Contact forces on a line: energy bounds for AAAABBB with masses 1 : 2

Particles on a continuous line, at zero total momentum, have H = Σpᵢ²/2mᵢ − Σgᵢⱼ δ(xᵢ − xⱼ), with ħ = 1, masses m_A = 1 and m_B = 2, and couplings g_AA = 1, g_AB = 1 and g_BB = 2. Like particles are bosons. Bound the bottom E of the spectrum of AAAABBB, and test its stability.

Bounds given as decimals are rounded outwards (lower ones down, upper ones up), and decimal values of ε down. Percentages come from the printed numbers.

Pairs. If the kinetic energy is shared out as Σaᵢⱼpᵢⱼ², with pᵢⱼ conjugate to xᵢ − xⱼ, each attractive pair contributes at least −g²/4a. With μ the reduced mass, the naive a = 1/(12μ) drops the pairs' overall motion, and Hall and Post's a = (mᵢ + mⱼ)/(2μΣm) does not. Their optimized version also mixes spectators' momenta into each pᵢⱼ (particles are numbered alphabetically). Percentages are gaps to the best upper bound, relative to its size.
The attractive pairs AA, AB and BB get a = (1/6, 1/8, 1/12) and E ≥ 6 × (−3/2) + 12 × (−2) + 3 × (−12) = −69 (159%), or a = (1/5, 9/40, 1/5) and E ≥ 6 × (−5/4) + 12 × (−10/9) + 3 × (−5) = −215/6 (34%). With p₁₂ = (p₁ − p₂)/2, p₁₅ = (p₁ − p₅)/2 − (5/24)(p₂ + p₃ + p₄) − (1/4)(p₆ + p₇) and p₅₆ = (p₅ − p₆)/2, the shares can be a = (0.21363, 0.19024, 0.26991), rounded down, and E ≥ −33.91 (27%).

Orderings. Cut space into the orderings of the particles, and split each contact's g into shares y and y′ for the two orderings that meet there. In one ordering, give the particles numbers u that step up by y from left to right. Completing the squares |∂ᵢΨ + 2mᵢuᵢΨ|², with Σmu shifted to 0, absorbs those shares and leaves the energy ε = −2[Σmu² − (Σmu)²/Σm], so E ≥ min ε. One choice is y = g/2. Another is Barta's, 2mᵢuᵢ = −∂ᵢ ln ψ for ψ = exp(−Σκᵢⱼ|xᵢ − xⱼ|) with κ = μg, and then ε is ψ's local energy. Mirror images are counted together.
Here κ = 1/2 (AA), 2/3 (AB) and 2 (BB).
ordering | ε for y = g/2 | 2mu from ψ | its ε
AAAABBB | −174/5 | −7/2, −5/2, −3/2, −1/2, −4/3, 8/3, 20/3 | −143/6
AAABABB | −501/20 | −7/2, −5/2, −3/2, −8/3, 5/6, 8/3, 20/3 | −457/18
AAABBAB | −549/20 | −7/2, −5/2, −3/2, −8/3, 4/3, 13/6, 20/3 | −469/18
AAABBBA | −669/20 | −7/2, −5/2, −3/2, −8/3, 4/3, 16/3, 7/2 | −155/6
AABAABB | −131/5 | −7/2, −5/2, −4, −1/6, 5/6, 8/3, 20/3 | −53/2
AABABAB | −381/20 | −7/2, −5/2, −4, −1/6, 4/3, 13/6, 20/3 | −163/6
AABABBA | −97/4 | −7/2, −5/2, −4, −1/6, 4/3, 16/3, 7/2 | −485/18
AABBAAB | −139/5 | −7/2, −5/2, −4, 0, 7/6, 13/6, 20/3 | −493/18
AABBABA | −501/20 | −7/2, −5/2, −4, 0, 7/6, 16/3, 7/2 | −163/6
AABBBAA | −33 | −7/2, −5/2, −4, 0, 4, 5/2, 7/2 | −53/2
ABAAABB | −113/4 | −7/2, −16/3, −7/6, −1/6, 5/6, 8/3, 20/3 | −163/6
ABAABAB | −104/5 | −7/2, −16/3, −7/6, −1/6, 4/3, 13/6, 20/3 | −167/6
ABAABBA | −131/5 | −7/2, −16/3, −7/6, −1/6, 4/3, 16/3, 7/2 | −497/18
ABABAAB | −409/20 | −7/2, −16/3, −7/6, 0, 7/6, 13/6, 20/3 | −505/18
ABABABA | −18 | −7/2, −16/3, −7/6, 0, 7/6, 16/3, 7/2 | −167/6
ABBAAAB | −581/20 | −7/2, −16/3, −4/3, 1/6, 7/6, 13/6, 20/3 | −167/6
BAAAABB | −156/5 | −20/3, −13/6, −7/6, −1/6, 5/6, 8/3, 20/3 | −493/18
BAAABAB | −469/20 | −20/3, −13/6, −7/6, −1/6, 4/3, 13/6, 20/3 | −505/18
BAABAAB | −23 | −20/3, −13/6, −7/6, 0, 7/6, 13/6, 20/3 | −509/18
Halving is limited by AAAABBB, where u = (0, 1/2, 1, 3/2, 2, 3, 4) and E ≥ −2[123/2 − 21²/10] = −174/5 (31%). Barta's choice is limited by BAABAAB, and gives E ≥ −509/18 (6.1%).

Best shares. Maximizing min ε, with y + y′ ≥ g at each contact, is a convex problem, whose solution is rounded here. The last column compares its multipliers with the orderings' probabilities in the best one-term trial state, each rounded so that they add up to 1.
ordering | y | ε | probability
AAAABBB | 0.5, 0.5, 0.5, 0.085, 1, 1 | −26.67 | 0.065 / 0.070
AAABABB | 0.5, 0.5, 0.238, 0.915, 0.373, 1 | −26.67 | 0.056 / 0.059
AAABBAB | 0.5, 0.5, 0.207, 1, 0.627, 0.649 | −26.68 | 0.062 / 0.064
AAABBBA | 0.5, 0.5, 0.167, 1, 1, 0.351 | −26.66 | 0.120 / 0.122
AABAABB | 0.5, 0.377, 0.762, 0.5, 0.339, 1 | −26.66 | 0.045 / 0.046
AABABAB | 0.5, 0.353, 0.793, 0.504, 0.661, 0.621 | −26.68 | 0.049 / 0.050
AABABBA | 0.5, 0.318, 0.833, 0.457, 1, 0.379 | −26.66 | 0.095 / 0.095
AABBAAB | 0.5, 0.323, 1, 0.496, 0.5, 0.592 | −26.67 | 0.051 / 0.050
AABBABA | 0.5, 0.289, 1, 0.543, 0.743, 0.408 | −26.66 | 0.098 / 0.096
AABBBAA | 0.5, 0.257, 1, 1, 0.257, 0.5 | −26.67 | 0.070 / 0.069
ABAAABB | 0.506, 0.623, 0.5, 0.5, 0.307, 1 | −26.66 | 0.033 / 0.032
ABAABAB | 0.487, 0.647, 0.5, 0.465, 0.693, 0.594 | −26.66 | 0.035 / 0.035
ABAABBA | 0.458, 0.682, 0.5, 0.418, 1, 0.406 | −26.67 | 0.067 / 0.066
ABABAAB | 0.464, 0.677, 0.621, 0.535, 0.5, 0.565 | −26.67 | 0.037 / 0.035
ABABABA | 0.435, 0.711, 0.582, 0.582, 0.711, 0.435 | −26.68 | 0.034 / 0.033
ABBAAAB | 0.435, 1, 0.379, 0.5, 0.5, 0.542 | −26.67 | 0.036 / 0.034
BAAAABB | 0.494, 0.5, 0.5, 0.5, 0.274, 1 | −26.67 | 0.018 / 0.017
BAAABAB | 0.513, 0.5, 0.5, 0.426, 0.726, 0.565 | −26.67 | 0.019 / 0.018
BAABAAB | 0.536, 0.5, 0.574, 0.574, 0.5, 0.536 | −26.67 | 0.010 / 0.009
So E ≥ −26.68, and with six decimals in y, E ≥ −26.663 (0.049%, 0.2 s).

Upper bounds. The state exp(−Σ c × gap between neighbours) is continuous if each rate c depends only on the two groups that the gap separates, and an ordering then has weight Π1/c, as does its mirror image.
Barta's ψ has c = 7/2 (A|AAABBB), 20/3 (B|AAAABB), 6 (AA|AABBB), 53/6 (AB|AAABB), 28/3 (BB|AAAAB), 15/2 (AAA|ABBB), 10 (AAB|AABB), 61/6 (ABB|AAAB) and 8 (BBB|AAAA), and the weighted mean of its ε gives E ≤ −26.62. Rates (3.5, 6.7, 6.1, 8.8, 9.5, 7.7, 9.9, 10, 8.4) give −26.628, and a sum of six such terms gives −26.650 (7.1 s).

Result. The same method bounds the fragments, whose energies are the break-up thresholds. For the whole cluster, −26.663 ≤ E ≤ −26.650. The thresholds obey E(AAABBB) ≥ −19.703, E(AABBB) + E(AA) ≥ −14.682, E(AAAABB) ≥ −13.073 and E(ABBB) + E(AAA) ≥ −11.610, and the rest are no lower than the last, so AAAABBB is stable by at least 6.9.